A Schur complement for two electrons on a graph of five sites and seven bonds

The bonds ⟨ij⟩ are 1–2, 1–3, 2–3, 2–4, 2–5, 3–4, 3–5. An up and a down electron hop with amplitude −t, and have energy U on the same site and V on bonded sites. Enclose the lowest eigenvalue E₀ for
  (a) t = 3; U = 6; V = 1
  (b) t = 1; U = 4; V = −4
  (c) t = 2 on 2–3 and 3 elsewhere; U = 3; V = 0

Bounds, including intermediate ones, are rounded outwards (lower ones down, upper ones up). Percentages come from the rounded numbers as printed.

(a) Let ψ depend on the particles' sites, in the order named. No off-diagonal element is positive, so by Perron–Frobenius some ground state is nonnegative and has every symmetry. Up to the site permutations (1 4 5), (1 4) and (2 3), and exchanging the electrons, the amplitudes (with their weights) are ψ₁ on [1,1] (3), ψ₂ on [1,2] (12), ψ₃ on [1,4] (6), ψ₄ on [2,2] (2), ψ₅ on [2,3] (2). The weight w counts the configurations that share an amplitude. H is symmetric for the squared norm Σ wψ², and ⟨H⟩ = Σ wψ(Hψ)/Σ wψ². On the amplitudes, H acts as
  (Hψ)₁ = 6ψ₁ − 12ψ₂
  (Hψ)₂ = −3ψ₁ − 2ψ₂ − 6ψ₃ − 3ψ₄ − 3ψ₅
  (Hψ)₃ = −12ψ₂
  (Hψ)₄ = −18ψ₂ + 6ψ₄ − 6ψ₅
  (Hψ)₅ = −18ψ₂ − 6ψ₄ + ψ₅

Single out ψ₂, which has the lowest diagonal entry. Call its index a, and write Hₐₖ for the coefficient of ψₖ in (Hψ)ₐ. The block Q of the other amplitudes has no positive off-diagonal element. So for any positive vector u, it exceeds the diagonal matrix of the ratios dₖ = (Qu)ₖ/uₖ by a sum of squares. Eliminating those amplitudes then proves H ≥ E, if E is below every dₖ and Σₖ HₐₖHₖₐ/(dₖ − E) ≤ Hₐₐ − E. With u = (1, …, 1) the ratios are 6, 0, 0, −5, and E = −16.22 passes:
  36/(6 + 16.22) + 72/(0 + 16.22) + 54/(0 + 16.22) + 54/(−5 + 16.22) ≤ 14.2012 ≤ −2 + 16.22 = 14.22.

With u = (5, 6, 10, 12) the ratios are 6, 0, −6/5, −4, and E = −16.15 passes:
  36/(6 + 16.15) + 72/(0 + 16.15) + 54/(−6/5 + 16.15) + 54/(−4 + 16.15) ≤ 14.1400 ≤ −2 + 16.15 = 14.15.

For an upper bound, ψ = (2, 4, 3, 5, 6) has Hψ = (−36, −65, −48, −78, −96) and ⟨H⟩ = (−216 − 3120 − 864 − 780 − 1152)/(12 + 192 + 54 + 50 + 72) = −1533/95 ≤ −16.1368. Second-order perturbation theory, Hₐₐ − Σₖ HₐₖHₖₐ/(Hₖₖ − Hₐₐ), gives −2 − 9/2 − 36 − 27/4 − 18 = −67.25, provably too low.

Hence −16.15 ≤ E₀ ≤ −16.1368, a gap of 0.082% of the trial energy's depth below the best unsymmetrized configuration (at 0). Numerically (uncertified) E₀ ≈ −16.1446, so the upper bound has 59% of the slack.

(b) Now
  (Hψ)₁ = 4ψ₁ − 4ψ₂
  (Hψ)₂ = −ψ₁ − 5ψ₂ − 2ψ₃ − ψ₄ − ψ₅
  (Hψ)₃ = −4ψ₂
  (Hψ)₄ = −6ψ₂ + 4ψ₄ − 2ψ₅
  (Hψ)₅ = −6ψ₂ − 2ψ₄ − 4ψ₅

Single out ψ₂. With u = (1, …, 1) the ratios are 4, 0, 2, −6, and E = −8.87 passes:
  4/(4 + 8.87) + 8/(0 + 8.87) + 6/(2 + 8.87) + 6/(−6 + 8.87) ≤ 3.8553 ≤ −5 + 8.87 = 3.87.

With u = (2, 3, 5, 10) the ratios are 4, 0, 0, −5, and E = −8.61 passes:
  4/(4 + 8.61) + 8/(0 + 8.61) + 6/(0 + 8.61) + 6/(−5 + 8.61) ≤ 3.6053 ≤ −5 + 8.61 = 3.61.

For an upper bound, ψ = (3, 9, 4, 7, 15) has Hψ = (−24, −78, −36, −56, −128) and ⟨H⟩ = (−216 − 8424 − 864 − 784 − 3840)/(27 + 972 + 96 + 98 + 450) ≤ −8.5989. Second-order perturbation theory gives −5 − 4/9 − 8/5 − 2/3 − 6 ≈ −13.711, provably too low.

Hence −8.61 ≤ E₀ ≤ −8.5989, a gap of 0.24% of the trial energy's depth below the best unsymmetrized configuration (at −4). Numerically E₀ ≈ −8.6030, so the lower bound has 63% of the slack.

(c) Now
  (Hψ)₁ = 3ψ₁ − 12ψ₂
  (Hψ)₂ = −3ψ₁ − 2ψ₂ − 6ψ₃ − 3ψ₄ − 3ψ₅
  (Hψ)₃ = −12ψ₂
  (Hψ)₄ = −18ψ₂ + 3ψ₄ − 4ψ₅
  (Hψ)₅ = −18ψ₂ − 4ψ₄

Single out ψ₂. With u = (1, …, 1) the ratios are 3, 0, −1, −4, and E = −16.26 passes:
  36/(3 + 16.26) + 72/(0 + 16.26) + 54/(−1 + 16.26) + 54/(−4 + 16.26) ≤ 14.2405 ≤ −2 + 16.26 = 14.26.

With u = (5, 6, 10, 12) the ratios are 3, 0, −9/5, −10/3, and E = −16.24 passes:
  36/(3 + 16.24) + 72/(0 + 16.24) + 54/(−9/5 + 16.24) + 54/(−10/3 + 16.24) ≤ 14.2281 ≤ −2 + 16.24 = 14.24.

For an upper bound, ψ = (3, 5, 4, 6, 7) has Hψ = (−51, −82, −60, −100, −114) and ⟨H⟩ = (−459 − 4920 − 1440 − 1200 − 1596)/(27 + 300 + 96 + 72 + 98) = −9615/593 ≤ −16.2141. Second-order perturbation theory gives −2 − 36/5 − 36 − 54/5 − 27 = −83, provably too low.

Hence −16.24 ≤ E₀ ≤ −16.2141, a gap of 0.16% of the trial energy's depth below the best unsymmetrized configuration (at 0). Numerically E₀ ≈ −16.2321, so the upper bound has 69% of the slack.